Is there a bond in the 4fσ state of an electron and the charges 1 and 1/3?

An electron in ℝ³ has H = −½Δ − 1/r_A − 1/(3r_B) in atomic units, with A and B fixed R apart. In ξ = (r_A+r_B)/R and η = (r_B−r_A)/R, the level that becomes 4f in the united atom, 4fσ, has axial angular momentum m = 0, no node in ξ and 3 nodes in η. With its energy E(R), does W = E + 1/(3R) have a well, or dip under its limit at infinite R?

Bounds are rounded outwards (lower ones down, upper ones up), with the well's depth rounded down and distances after "good to" up. The percentage comes from the printed numbers.

1sσ, 2pσ, 3dσ and 4fσ never cross, so at large R they end at −1/2 (n = 1 on A), −1/8 (n = 2 on A), −1/18 (n = 1 on B) and −1/18 (n = 3 on A) (in a tie B's state is lower, as it feels the larger neighbour), 4fσ with parabolic numbers n₁ = 0, n₂ = 2. There W ≈ −1/18 − 3/R² − 24/R³ (uncertified), which attracts at long range through the n = 3 state's dipole in the field of charge 1/3.

With E = −2p²/R², 2r_Ar_B(H−E) is the sum of X = −∂(ξ²−1)∂ + p²(ξ²−1) − (4/3)Rξ on ξ > 1 and Y = −∂(1−η²)∂ + p²(1−η²) − (2/3)Rη on |η| < 1. X's lowest eigenvalue α and Y's fourth β grow with p and cancel at the level, so 4fσ lies above a trial energy exactly when α + β > 0 there. On Laguerre and Legendre series, X and Y are diagonal plus a sum of squares. Dropping the squares beyond a cut gives exact floors under α and β, and zeroing the coefficients beyond it gives ceilings.
An uncertified scan of the curve suggests three distances, and their energies the trial value W = −0.0618, where p² = (1/6)R + 0.0309R²:
R = 20, p² ≈ 15.693: α ≥ −21.54 and β ≥ 21.57, so α + β ≥ 0.03.
R = 25, p² ≈ 23.479: α ≤ −26.43 and β ≤ 26.40, so α + β ≤ −0.03.
R = 30, p² ≈ 32.810: α ≥ −31.4 and β ≥ 31.9, so α + β ≥ 0.5.
So W is under −0.0618 at 25 but above it at 20 and 30, and has a minimum between. Shorter cuts at N Laguerre and L Legendre terms show how many that takes:
N | L | W(20) ≥ | W(25) ≤ | W(30) ≥ | well? | time
2 | 5 | −0.10001 | −0.05183 | −0.17432 | undecided | 10 ms
2 | 7 | −0.06591 | −0.06044 | −0.06814 | undecided | 20 ms
2 | 9 | −0.06193 | −0.06189 | −0.06196 | undecided | 10 ms
2 | 11 | −0.06185 | −0.06194 | −0.06050 | yes | 20 ms
3 | 13 | −0.06157 | −0.06196 | −0.06037 | yes | 20 ms

Closer triples narrow it. W(23) is at least 3.4×10⁻⁵ under W(22) and 0.00010 under W(24). W(22.8) is at least 5.1×10⁻⁷ under W(22.6) and 5.2×10⁻⁶ under W(23). W(22.72) is at least 2.0×10⁻⁸ under W(22.7) and 3.8×10⁻⁸ under W(22.74). So a minimum lies within 0.02 of 22.72, where W ≤ −0.06226.

Here are more enclosures along 4fσ. The kinetic energy T, and W's slope, which the virial theorem gives as −(W+T)/R from unrounded values, are uncertified.
R | E | W + 1/18 | T | slope
14 | [−0.0743, −0.0742] | [0.0050, 0.0052] | 0.100 | −0.0035
18 | [−0.07827, −0.07826] | [−0.00420, −0.00418] | 0.0830 | −0.0013
23 | [−0.07676, −0.07675] | [−0.00672, −0.00670] | 0.0613 | 4.0×10⁻⁵
28 | [−0.07296, −0.07295] | [−0.00550, −0.00548] | 0.0515 | 0.00034
36 | [−0.06798, −0.06797] | [−0.00317, −0.00315] | 0.0511 | 0.00021
57 | [−0.06250, −0.06249] | [−0.00110, −0.00108] | 0.0542 | 4.2×10⁻⁵
80 | [−0.06025, −0.06024] | [−0.00053, −0.00051] | 0.0550 | 1.4×10⁻⁵

To cover the gaps between these points, note that the product RE falls as R grows, with slope −T. So a floor under E at R keeps W ≥ −0.068 inwards as far as (RE + 1/3)/(−0.068):
E(80) ≥ −0.0603 gives RW ≥ −4.824 + 1/3, good to 67.
E(67) ≥ −0.0613 gives RW ≥ −4.1071 + 1/3, good to 56.
E(56) ≥ −0.0627 gives RW ≥ −3.5112 + 1/3, good to 46.8.
E(46.8) ≥ −0.0644 gives RW ≥ −3.01392 + 1/3, good to 39.5.
E(39.5) ≥ −0.0666 gives RW ≥ −2.6307 + 1/3, good to 33.8.
E(33.8) ≥ −0.0691 gives RW ≥ −2.33558 + 1/3, good to 29.5.
E(29.5) ≥ −0.0719 gives RW ≥ −2.12105 + 1/3, good to 26.3.
E(26.3) ≥ −0.0743 gives RW ≥ −1.95409 + 1/3, good to 23.9.
E(23.9) ≥ −0.0762 gives RW ≥ −1.82118 + 1/3, good to 21.9.
E(21.9) ≥ −0.0775 gives RW ≥ −1.69725 + 1/3, good to 20.1.
E(20.1) ≥ −0.0783 gives RW ≥ −1.57383 + 1/3, good to 18.3.
E(18.3) ≥ −0.0784 gives RW ≥ −1.43472 + 1/3, good to 16.2.
E(16.2) ≥ −0.0773 gives RW ≥ −1.25226 + 1/3, good to 13.6.
E(13.6) ≥ −0.0735 gives RW ≥ −0.9996 + 1/3, good to 9.8.
E(9.8) ≥ −0.0643 gives RW ≥ −0.63014 + 1/3, good to 4.4.
E(4.4) ≥ −0.0568 gives RW ≥ −0.24992 + 1/3, good to 0.
That is 16 steps. W ≥ −0.0635 takes 35 steps (0.4 s). W ≥ −0.06245 takes 85 steps (0.9 s).

So the least W for R ≤ 80 is in [−0.06245, −0.06226], a gap of 2.8% of the depth 0.00670 that comes next. 4fσ is bound by at least 0.00670 hartree (0.18 eV) against −1/18. Multiplying both charges by t, at R/t, multiplies E by t² and the repulsion by t³, so it stays bound for t < 1 + 0.00670×22.72/(1/3), which is at least 1.45.